Two-sided Dirac bounds for a muon bound to a Gaussian Kr nucleus

In the continuum in three dimensions (ħ = c = 1, unit mass), the radial Dirac equations are G′ + κG/r = (1 + E − V)F and F′ − κF/r = (1 − E + V)G, with V = −0.263 erf(0.56r)/r. This models a fixed nucleus with Z = 36, with rounded parameters and no other forces, and mc² is taken as 105.7 MeV. Bound the lowest level above −1 for κ = −1 (1s1/2), κ = −2 (2p3/2) and κ = 1 (2p1/2). Errors are relative to the binding energy 1 − E.

Bounds are rounded outwards (lower ones down, upper ones up). Errors come from the printed numbers.

Eliminating F shows that Q = ∫[(G′ + κG/r)²/(1 + E − V) + (1 − E + V)G²] dr vanishes on an eigenfunction. Its denominator is positive for E > −1, as V ≤ 0. Completing the square with any guess y(r) for −F/G gives Q ≥ ∫(1 + y²)(L − E)G² dr, where L = V + (1 − y² + y′ − 2κy/r)/(1 + y²). So E ≥ inf L. Since Q falls as E rises, any G with Q < 0 at a trial energy under 1 puts a level below it (Talman's minimax). Averages are taken in G². From a simple start, and with coefficients from convex optimization, each step adds the term that does best and can be rounded and proved in interval arithmetic, with near ties going to the shorter formula. A few of the others, picked by rank, are compared with it, using unrounded and uncertified optima. The tables give L at a few radii, the lower bound's error, and the time to round and prove it. Errors are measured from the middle of a validated node count's interval.

Take κ = −1 (1s1/2). As V ≥ −0.263/r, E ≥ √(1 − 0.263²) ≥ 0.9647 (21%).
1. With y = 0.13, L = V + (0.9831 + 0.26/r)/1.0169 ≥ 0.965, tightest at r ≈ 3.8.
2. Adding r/√(4 + r²) removes 84% of the error. That gain would be 94% as large with e^(−0.5r) and 29% with e^(−0.2r). The constant drops out. With y = 0.12r/√(4 + r²), y′ + 2y/r = 0.24(6 + r²)/(4 + r²)^(3/2) and L ≥ 0.9699, tightest at r ≈ 6.5.
3. Adding r/√(1 + r²) removes 54% of the error. That gain would be 92% as large with r/(1 + r²) and under 1% with a constant. With y = 0.146r/√(4 + r²) − 0.0271r/√(1 + r²), y′ + 2y/r = 0.292(6 + r²)/(4 + r²)^(3/2) − 0.0271(3 + 2r²)/(1 + r²)^(3/2) and L ≥ 0.97041, tightest at r ≈ 3.3 and 7.3.
4. Adding r/√(0.04 + r²) removes 47% of the error. That gain would be 97% as large with a constant and 30% with e^(−0.1r). With y = 0.17r/√(4 + r²) − 0.069r/√(1 + r²) + 0.0178r/√(0.04 + r²), y′ + 2y/r = 0.34(6 + r²)/(4 + r²)^(3/2) − 0.069(3 + 2r²)/(1 + r²)^(3/2) + 0.089(3 + 50r²)/(1 + 25r²)^(3/2) and L ≥ 0.97061, tightest at r ≈ 2.8 and 8.4.
A node count gives 0.97083848 < E < 0.97083849.
step | L(1) | L(3.2) | L(6) | L(10) | L(20) | error | time
1 | 1.0721 | 0.9654 | 0.9655 | 0.9660 | 0.9664 | 20% | 20 ms
2 | 0.99375 | 0.97003 | 0.96991 | 0.97004 | 0.97057 | 3.2% | 50 ms
3 | 0.98005 | 0.97042 | 0.97045 | 0.97050 | 0.97101 | 1.5% | 0.1 s
4 | 0.97190 | 0.97069 | 0.97073 | 0.97065 | 0.97108 | 0.78% | 0.3 s
G = r e^(−0.21r) has ⟨V⟩ ≈ −0.0505963 and ⟨0.21²/(1.97123 − V)⟩ ≈ 0.0218170, whose sum is below −0.02877, so E ≤ 0.97123 (1.3%). G = r e^(−0.241√(r² + 6.25)) has ⟨V⟩ ≈ −0.051984412 and ⟨(0.241r/√(6.25 + r²))²/(1.9708438 − V)⟩ ≈ 0.022828141, whose sum is below −0.0291562, so E ≤ 0.9708438 (0.018%). The Schrödinger equation gives about 0.971019, rest mass included, which these bounds exclude even without the node count.

Take κ = −2 (2p3/2). As V ≥ −0.263/r, E ≥ √(1 − (0.263/2)²) ≥ 0.991316 (0.18%).
1. With y = 0.06604, y′ + 4y/r = 0.26416/r and L ≥ 0.991315, tightest at r = ∞.
A node count gives 0.991331721 < E < 0.991331723.
step | L(5) | L(11) | L(18) | L(28) | L(40) | error | time
1 | 0.991322 | 0.991316 | 0.991316 | 0.991316 | 0.991316 | 0.19% | 10 ms
G = r² e^(−0.13r) has ⟨V⟩ ≈ −0.017080478 and ⟨0.13²/(1.9913344 − V)⟩ ≈ 0.008414789, whose sum is below −0.0086656, so E ≤ 0.9913344 (0.031%). G = r^2.01 e^(−0.133r) has ⟨V⟩ ≈ −0.0173871071 and ⟨(0.01/r − 0.133)²/(1.99133212 − V)⟩ ≈ 0.0087192220, whose sum is below −0.00866788, so E ≤ 0.99133212 (0.0046%).

Take κ = 1 (2p1/2).
1. With y = −1.39/r + 0.062, y′ − 2y/r = 4.17/r² − 0.124/r and L ≥ 0.99083, tightest at r ≈ 14.
2. Adding 1/(2 + r) removes 94% of the error. That gain would be 99% as large with r/(1 + r). With y = −1.327/r + 0.06656 − 0.174/(2 + r), y′ − 2y/r = 3.981/r² − 0.13312/r + 0.174(4 + 3r)/(r(2 + r)²) and L ≥ 0.991176, tightest at r ≈ 16 and ∞.
3. Adding r/(25 + r²) removes 43% of the error. That gain would be 91% as large with r e^(−0.5r). With y = −1.39/r + 0.0663 − 0.059/(2 + r) − 0.03998r/(25 + r²), y′ − 2y/r = 4.17/r² − 0.1326/r + 0.059(4 + 3r)/(r(2 + r)²) + 0.03998(25 + 3r²)/(25 + r²)² and L ≥ 0.991185, tightest at r ≈ 7.3 and 21.
A node count gives 0.991196933 < E < 0.991196934.
step | L(5) | L(10) | L(17) | L(27) | L(40) | error | time
1 | 0.99392 | 0.99104 | 0.99088 | 0.99117 | 0.99145 | 4.2% | 0.2 s
2 | 0.991239 | 0.991187 | 0.991177 | 0.991181 | 0.991183 | 0.24% | 0.2 s
3 | 0.991194 | 0.991188 | 0.991186 | 0.991187 | 0.991194 | 0.14% | 0.3 s
G = r² e^(−0.13r) has ⟨V⟩ ≈ −0.01708048 and ⟨(3/r − 0.13)²/(1.99121 − V)⟩ ≈ 0.00829035, whose sum is below −0.00879, so E ≤ 0.99121 (0.15%). G = r^1.98 e^(−0.134r) has ⟨V⟩ ≈ −0.0177808035 and ⟨(2.98/r − 0.134)²/(1.99119766 − V)⟩ ≈ 0.0089784558, whose sum is below −0.00880234, so E ≤ 0.99119766 (0.0083%).

Without the node counts, the best bounds above put E(−2) − E(−1) between 2.163 and 2.191 MeV, and E(1) − E(−2) between −0.0156 and −0.0125 MeV, which fixes the sign of this spin–orbit splitting.